The vertical singlet–triplet gap of CH₂CHCHCHCHO, by partitioning

C₅H₆O is the planar all-trans zigzag CH₂–CH–CH–CH–CH–O, numbered 1 to 6 in that order. Its chain bonds lie in the yz plane at ±30° to +y, with the even atoms towards +z, and all its angles are 120°. It has C1–C2 = 1.35, C2–C3 = 1.46, C3–C4 = 1.36, C4–C5 = 1.47, C5–O6 = 1.22 and C–H = 1.09 Å. Ĥ is the Coulomb Hamiltonian of 6 π electrons (38 more are frozen) in 6 orbitals: π₁² π₂² π₃² of Hartree–Fock (RHF) in cc-pVDZ, and the 3 virtual π combinations closest to the STO-3G space. Its rounded integrals define a finite-basis problem, not the continuum one. Energies are in mEh, with totals counted from E(RHF) = −267.669 Eh. The Fock levels are π₁ −531 (46% on O6), π₂ −453 (32% on C2), π₃ −336, π₄ 145 (26% on C3), π₅ 286 (30% on C5) and π₆ 386. Percentages are uncertified weights of orbitals on atoms and, below, of vectors in excitations i → a of the RHF determinant (only the largest are listed). The active orbitals are then relaxed to minimize the mean energy of the two states below (CASSCF), and keep their names.

Bound G = E(triplet) − E(singlet) between the lowest states of each spin in these orbitals (labels in Cs), from growing sets of perturbatively selected configurations. Bounds are rounded outwards. Widths are taken from the printed bounds; other table entries, intermediate steps and diagnostics use unrounded values.

As an exception, the bounds on G come from the printed bounds on the two energies. The Ritz bound U is rounded up.

Each set starts from the heaviest configuration in its spin's lowest state, as found by an untimed diagonalization. The kept configurations give a Ritz bound U, with residual r. Replacing Ĥ's block among the others by anything smaller gives a lower bound, as a small Schur complement. Two choices are a flat floor q, and a scaled diagonal U + κ(D − U), with D each configuration's mean energy. The best q and κ are found from that whole block, and proved by Cholesky factorizations. For small r, the scaled bound is usually about U − e₂/κ, where e₂ = Σr²/(D − U) is the second-order correction.

The singlet (175 ¹A′ states) starts from RHF's occupations. Its largest second-order terms are 8.51 (π₃² → π₄²), 5.13 (π₂ π₃ → π₄ π₅) and 4.32 (π₂² → π₄²). With a residual norm of 247.49 and q = 148, the flat bound is 75.89 − √(72.11² + 247.49²) ≈ −181.9.
kept | ms | U | ‖r‖ | q | flat bound | e₂ | κ | scaled bound | state that limits κ
1 | 12 | 3.8 | 247 | 148 | −181.9 | 66.9 | 0.22 | −160.5 | 23% π₃² → π₄²
3 | 15 | −7.0 | 244 | 209 | −171.5 | 60.1 | 0.30 | −149.9 | 19% π₁ π₃ → π₄²
9 | 19 | −27.4 | 221 | 215 | −164.4 | 45.8 | 0.35 | −133.6 | 18% π₁ π₃ → π₄²
22 | 20 | −59.6 | 157 | 221 | −142.0 | 20.1 | 0.42 | −108.2 | 19% π₁ π₃ → π₄²
43 | 23 | −78.4 | 94.1 | 315 | −106.0 | 5.69 | 0.48 | −91.9 | 12% π₁ π₂ π₃ → π₄² π₅
79 | 31 | −84.1 | 48.9 | 443 | −89.6 | 1.41 | 0.51 | −87.3 | 12% π₁ π₂ π₃ → π₄² π₅
With 43 kept, the scaled bound is 6.1 under the uncertified −85.842, and the flat one 20. Plain U − e₂ is no bound: with 1 kept it gives −63.1, above that −85.842.

The triplet (189 ³A′ states) starts from π₃ → π₄. Left outside is a state that is 44% π₂ → π₄, too low for a useful κ. With a residual norm of 237.19 and q = 96, the flat bound is 123.14 − √(27.14² + 237.19²) > −115.7.
kept | ms | U | ‖r‖ | q | flat bound | e₂ | κ | scaled bound | state that limits κ
1 | 11 | 150.3 | 237 | 96 | −115.7 | – | – | – | 44% π₂ → π₄
3 | 20 | 130.1 | 235 | 156 | −93.6 | 86.8 | 0.07 | −80.6 | 47% π₁ → π₄
11 | 18 | 88.3 | 211 | 222 | −70.4 | 45.2 | 0.32 | −19.9 | 44% π₁ → π₄
23 | 21 | 72.3 | 184 | 233 | −64.7 | 34.4 | 0.37 | −13.2 | 34% π₁ → π₄
46 | 25 | 52.5 | 145 | 417 | −11.5 | 19.2 | 0.47 | 7.7 | 18% π₃² → π₄ π₆
85 | 35 | 34.7 | 91.3 | 635 | 18.0 | 6.27 | 0.60 | 22.3 | 7.1% π₁ π₂ → π₅ π₆
With 46 kept, the scaled bound is 19 under the uncertified 27.132, and the flat one 39. Plain U − e₂ is no bound: with 3 kept it gives 43.3, above that 27.132. Ignoring the signs outside the kept 46, as Gershgorin's discs do, would cut κ from 0.47 to −0.50.

Row by row, with the better lower bound, G lies in [−119.5, 310.8], [−73.6, 280.0], [7.5, 221.9], [46.4, 180.5], [86.1, 144.4] and [106.4, 122.0]. The last is [2.89, 3.32] eV, with a width of 14% of the uncertified |G| = 113.0 mEh. In this space the singlet is lower, as row 3 is the first to show.

Varying C5–O6, with new orbitals and about 45% kept:
C5–O6 | singlet | energy | triplet | energy | G
1.10 Å | ¹A′, 88% RHF's occupations | [−62.3, −60.4] | ³A′, 78% π₃ → π₄ | [52.8, 59.9] | [113.2, 122.2]
1.22 Å | ¹A′, 86% RHF's occupations | [−87.3, −84.1] | ³A′, 73% π₃ → π₄ | [22.3, 34.7] | [106.4, 122.0]
1.30 Å | ¹A′, 85% RHF's occupations | [−77.1, −72.1] | ³A′, 70% π₃ → π₄ | [27.0, 42.2] | [99.1, 119.3]
1.50 Å | ¹A′, 79% RHF's occupations | [−7.6, −2.1] | ³A′, 59% π₃ → π₄ | [71.2, 80.7] | [73.3, 88.3]